Lower bounds from spin-reflection positivity for a C₁₂H₁₂ hydrocarbon with one hexagon in the Pariser–Parr–Pople model

The molecule is C₁₂H₁₂, with the SMILES C=CC=C1C=CC(=C)C=C1C=C. Its 12 carbons, numbered in that order, have one π orbital each, and the 12 bonds are 1–2–…–8, 9–10–11–12, 4–10 and 7–9. The Hamiltonian is H = −Σ tᵢⱼhᵢⱼ + U Σ nᵢ↑nᵢ↓ + Σ Vᵢⱼ(nᵢ − 1)(nⱼ − 1), where hᵢⱼ = Σσ (c†ᵢσ cⱼσ + h.c.) hops along a bond. The hopping tᵢⱼ is 2.2 eV on 2–3, 4–5, 4–10, 6–7, 7–9 and 10–11, and 2.6 eV on the other bonds, with U = 11.13 eV. The geometry is idealized as flat, with bonds of 1.4 Å, regular rings, radial bonds from the rings and 120° angles in the chains; 1–2–3–4, 2–3–4–10 and 4–10–11–12 are trans. The last sum has each pair of atoms once. At r Å apart, Vᵢⱼ is the Mataga–Nishimoto form U/(1 + Ur/14.4) rounded to 0.01 eV, which at the shortest distances gives 5.35 eV at 1.40 Å, 3.87 eV at 2.425 Å and 3.52 eV at 2.80 Å.

E(M) is the lowest energy of this finite lattice model with 12 π electrons and Sᶻ = M, that is, with total spin at least M. We certify these energies and the spin gap.

Bounds are rounded outwards (lower ones down, upper ones up), unless marked ≈. Differences and percentages come from the printed numbers, and errors marked < are rounded up.

Atoms 1, 3, 5, 7, 10 and 12 form one sublattice, against six in the other, and we start from half the difference, M = 0. Exchange particles and holes for the down spins, with a sign on one sublattice. A state becomes a 924×924 matrix W, indexed by the occupations a of six up electrons and b of six down holes. H acts as L(W) = TW + WT + D∘W, where T is the spinless hopping, ∘ multiplies entries, and D(a, b) = ½Σᵢⱼ Vᵢⱼ(aᵢ − bᵢ)(aⱼ − bⱼ) with Vᵢᵢ = 11.13 eV. Moving one electron from atom 1 to 2 costs D = 11.13 − 5.35 = 5.78 eV. The matrix V has no eigenvalue below 4.47 eV, so the cross term −a·Vb is minus a Gram matrix.

Replacing a Hermitian W by |W| can't raise that term and changes no other, so some lowest state has W₀ ⪰ 0 (Lieb). If W ≻ 0 and L(W) ⪰ eW, then E(0) tr(W₀W) = tr(W₀L(W)) ≥ e tr(W₀W). This matrix form of Barta's bound needs only 924×924 factorizations for 853,776 amplitudes. The Hückel levels are ±5.408, ±3.981, ±3.587, ±2.719, ±1.911 and ±0.770 eV. W = 1 has L(W) = 2T, so the lowest six give e ≈ 2×(−18.376) = −36.752 eV. The best determinant found gives −19.62898 eV and a converged Lanczos vector −22.43765 eV. Errors below are measured from the latter, as shares of the correlation energy between the two, 2.80867 eV.

The matrix exp(−βT) is a projected spin-density-wave state, and multiplying its entries by exp(−gD), a Jastrow factor, keeps it positive (β and g are in 1/eV). With tr W² = 1 and δ = 10⁻⁷ added to the diagonal, the largest e and the Rayleigh quotient bracket E(0) (a dash is below −100):

β | g = 0 | g = 0.02 | g = 0.05 | g = 0.07 | g = 0.1
0.15 | [−26.7, −15.8] | [−27.4, −14.9] | [−28.4, −13.3] | [−29.0, −12.3] | [−30.0, −10.8]
0.3 | [−76, −20.0] | [−30.4, −20.0] | [−24.6, −19.3] | [−25.3, −18.6] | [−26.5, −17.2]
0.4 | [–, −20.4] | [−66, −20.9] | [−23.9, −20.9] | [−24.1, −20.5] | [−25.2, −19.4]
0.7 | [–, −19.6] | [–, −20.8] | [−46, −21.86] | [−28.7, −22.09] | [−26.0, −21.78]
1.5 | [–, −18.6] | [–, −20.0] | [−75, −21.48] | [−59, −21.96] | [−46, −22.02]
3 | [–, −18.3] | [–, −19.8] | [–, −21.2] | [–, −21.81] | [–, −21.92]

The best lower bound here, at β = 0.4 and g = 0.05, errs by 52%, and the best upper bound, at β = 0.7 and g = 0.07, by 12%. Lanczos vectors grown from W = 1 needn't be positive, so δ is tuned for their lower bounds.

steps | least eigenvalue of W | δ | E(0) ≥ | error | E(0) ≤ | error
4 | −0.04 | 0.1 | −29.05 | 235% | −17.621 | 171%
8 | −0.01 | 0.1 | −25.43 | 107% | −21.747 | 25%
12 | −0.007 | 0.1 | −28.56 | 218% | −22.390 | 1.7%
16 | −6×10⁻⁴ | 0.01 | −27.40 | 177% | −22.4345 | 0.11%
24 | −4×10⁻⁵ | 3×10⁻⁴ | −23.10 | 24% | −22.43763 | 0.00071%
32 | −2×10⁻⁶ | 10⁻⁵ | −22.531 | 3.3% | −22.43765 | <0.0004%

After 86 Lanczos steps, W's eigenvalues begin 0.813, 0.320, 0.212, 0.204 and 0.172. With δ = 10⁻⁹ it proves −22.43766 ≤ E(0) ≤ −22.43765 eV, in 12 s. Other sectors go the same way.

M | size of W | free electrons | E(M) ≥ | E(M) ≤ | E(M) − E(M − 1)
0 | 924 | −36.752 | −22.4377 | −22.4376 | –
1 | 792 | −35.212 | −21.3507 | −21.3506 | [1.0869, 1.0871]
2 | 495 | −31.390 | −18.8485 | −18.8484 | [2.5021, 2.5023]
3 | 220 | −25.952 | −15.3718 | −15.3716 | [3.4766, 3.4769]
4 | 66 | −18.778 | −11.1218 | −11.1217 | [4.2498, 4.2501]
5 | 12 | −10.816 | −6.1901 | −6.1900 | [4.9316, 4.9318]
6 | 1 | 0.000 | 0.0000 | 0.0000 | [6.1900, 6.1901]

So the ground state is a singlet, and the lowest state of higher spin is 1.0869 to 1.0871 eV above it, against 1.540 eV for free electrons.